The order of the levels of the smeared Cornell potential for charmonium

In the continuum in three dimensions, H = −0.625∇² + V(r), in GeV and GeV⁻¹, for two quarks of mass 1.6, with V(r) = −0.6 erf(0.5r)/r + 0.18r. A level's label starts with its number of radial nodes plus one. In what order do the lowest levels come, and how short a proof does each step have?

Bounds are rounded outwards (lower ones down, upper ones up), and each staircase's heights away from the curve that it bounds, sometimes with an extra margin. Gaps between levels come from the printed numbers.

At a fixed energy ε, the reduced radial function obeys w″ = Qw, with Q = ℓ(ℓ + 1)/r² + 1.6(V − ε). By Sturm's theorem its zeros count the sector's levels below ε, and raising Q can only remove zeros. So a staircase above Q can prove that one level is below ε, and a staircase below Q that the next is above. The table lists consecutive levels from a validated integration, with the running number of states, not counting spin. It then gives the uncertified kinetic energy, the gap to the next level, between the middles of their intervals and relative to the lower one's kinetic energy, a separating ε, and the fewest steps found for the two staircases, with at most 60 each and round radii.

level | E between | states | ⟨T⟩ | gap | ε | steps
1s | 0.3974 and 0.3975 | 1 | 0.252 | 131% | 0.6 | 4 + 3
1p | 0.7273 and 0.7274 | 4 | 0.353 | 62% | 0.84 | 9 + 7
2s | 0.9469 and 0.9470 | 5 | 0.410 | 14% | 0.98 | 26 + 20
1d | 1.0051 and 1.0052 | 10 | 0.432 | 42% | 1.1 | 9 + 10
2p | 1.1860 and 1.1861 | 13 | 0.481 | 13% | 1.22 | 37 + 14
1f | 1.2489 and 1.2490 | 20 | 0.501 | 24% | 1.31 | 11 + 15
3s | 1.3698 and 1.3699 | 21 | 0.534 | 7.1% | – | none found
2d | 1.4079 and 1.4080 | 26 | 0.548 | 11% | 1.44 | 35 + 13
1g | 1.4692 and 1.4693 | 35 | 0.564 | – | – | –

Two of these pairs of staircases are written out below. On a step of height ±k², let a be k times its length. Then y = w′/w becomes k(y + k tanh a)/(k + y tanh a) for +k², and k(y − k tan a)/(k + y tan a) for −k². w starts at zero, and the last step adds a zero if it's entered with y < −k. A wall is an infinitely high step, which starts w at zero or ends the count. Each row gives the radius where a step ends, its height (proved in interval arithmetic), a, the new y and the zeros so far. The proof itself uses unrounded a and y.

For 1d < 1.1, Q = 6/r² − 1.76 + 0.288r − 0.96 erf(0.5r)/r, and a staircase above Q must give at least one zero:
r | height | a | y | zeros
1.2 | wall | – | ∞ | 0
1.9 | 2.27 | 1.055 | 1.923 | 0
2.55 | 0.035 | 0.1216 | 0.8671 | 0
4.1 | −0.452 | 1.042 | −0.08847 | 0
4.8 | −0.317 | 0.3941 | −0.3452 | 0
5.5 | −0.152 | 0.2729 | −0.6040 | 0
6.5 | 0.107 | 0.3271 | −1.201 | 0
9.3 | 0.885 | 2.634 | 1.024 | 1
∞ | wall | – | – | 1

For 2p > 1.1, Q = 2/r² − 1.76 + 0.288r − 0.96 erf(0.5r)/r, and a staircase below Q must give at most one zero:
r | height | a | y | zeros
0.75 | 1.49 | 0.9155 | 1.687 | 0
1.2 | −0.51 | 0.3214 | 0.8111 | 0
4 | −1.1 | 2.937 | 1.226 | 1
4.6 | −0.73 | 0.5126 | 0.4123 | 1
5.1 | −0.55 | 0.3708 | 0.1019 | 1
5.6 | −0.41 | 0.3202 | −0.1048 | 1
6.1 | −0.26 | 0.2550 | −0.2512 | 1
6.8 | −0.11 | 0.2322 | −0.4015 | 1
8.1 | 0.1 | 0.4111 | −0.5506 | 1
∞ | 0.48 | – | k ≈ 0.6928 | 1

For 1f < 1.31, Q = 12/r² − 2.096 + 0.288r − 0.96 erf(0.5r)/r, and a staircase above Q must give at least one zero:
r | height | a | y | zeros
1.6 | wall | – | ∞ | 0
2.35 | 2.608 | 1.211 | 1.929 | 0
2.95 | 0.385 | 0.3723 | 1.021 | 0
3.5 | −0.18 | 0.2333 | 0.5852 | 0
4.9 | −0.379 | 0.8619 | −0.06292 | 0
5.5 | −0.289 | 0.3226 | −0.2525 | 0
6.1 | −0.174 | 0.2503 | −0.4248 | 0
6.8 | −0.019 | 0.09649 | −0.6245 | 0
7.8 | 0.225 | 0.4743 | −0.9915 | 0
10 | 0.809 | 1.979 | 2.062 | 1
∞ | wall | – | – | 1

For 3s > 1.31, Q = −2.096 + 0.288r − 0.96 erf(0.5r)/r, and a staircase below Q must give at most two zeros:
r | height | a | y | zeros
0.6 | −2.64 | 0.9749 | 1.102 | 0
1.05 | −2.45 | 0.7044 | −0.1428 | 0
2.35 | −2.29 | 1.967 | 2.833 | 1
2.9 | −1.79 | 0.7358 | 0.5559 | 1
3.4 | −1.58 | 0.6285 | −0.2707 | 1
4.9 | −1.4 | 1.775 | 2.587 | 2
5.4 | −0.89 | 0.4717 | 0.8779 | 2
5.9 | −0.72 | 0.4243 | 0.3371 | 2
6.3 | −0.56 | 0.2993 | 0.09319 | 2
6.8 | −0.44 | 0.3317 | −0.1290 | 2
7.2 | −0.28 | 0.2117 | −0.2561 | 2
7.7 | −0.16 | 0.2000 | −0.3875 | 2
8.3 | −0.01 | 0.06000 | −0.5129 | 2
9.2 | 0.17 | 0.3711 | −0.6564 | 2
∞ | 0.44 | – | k ≈ 0.6633 | 2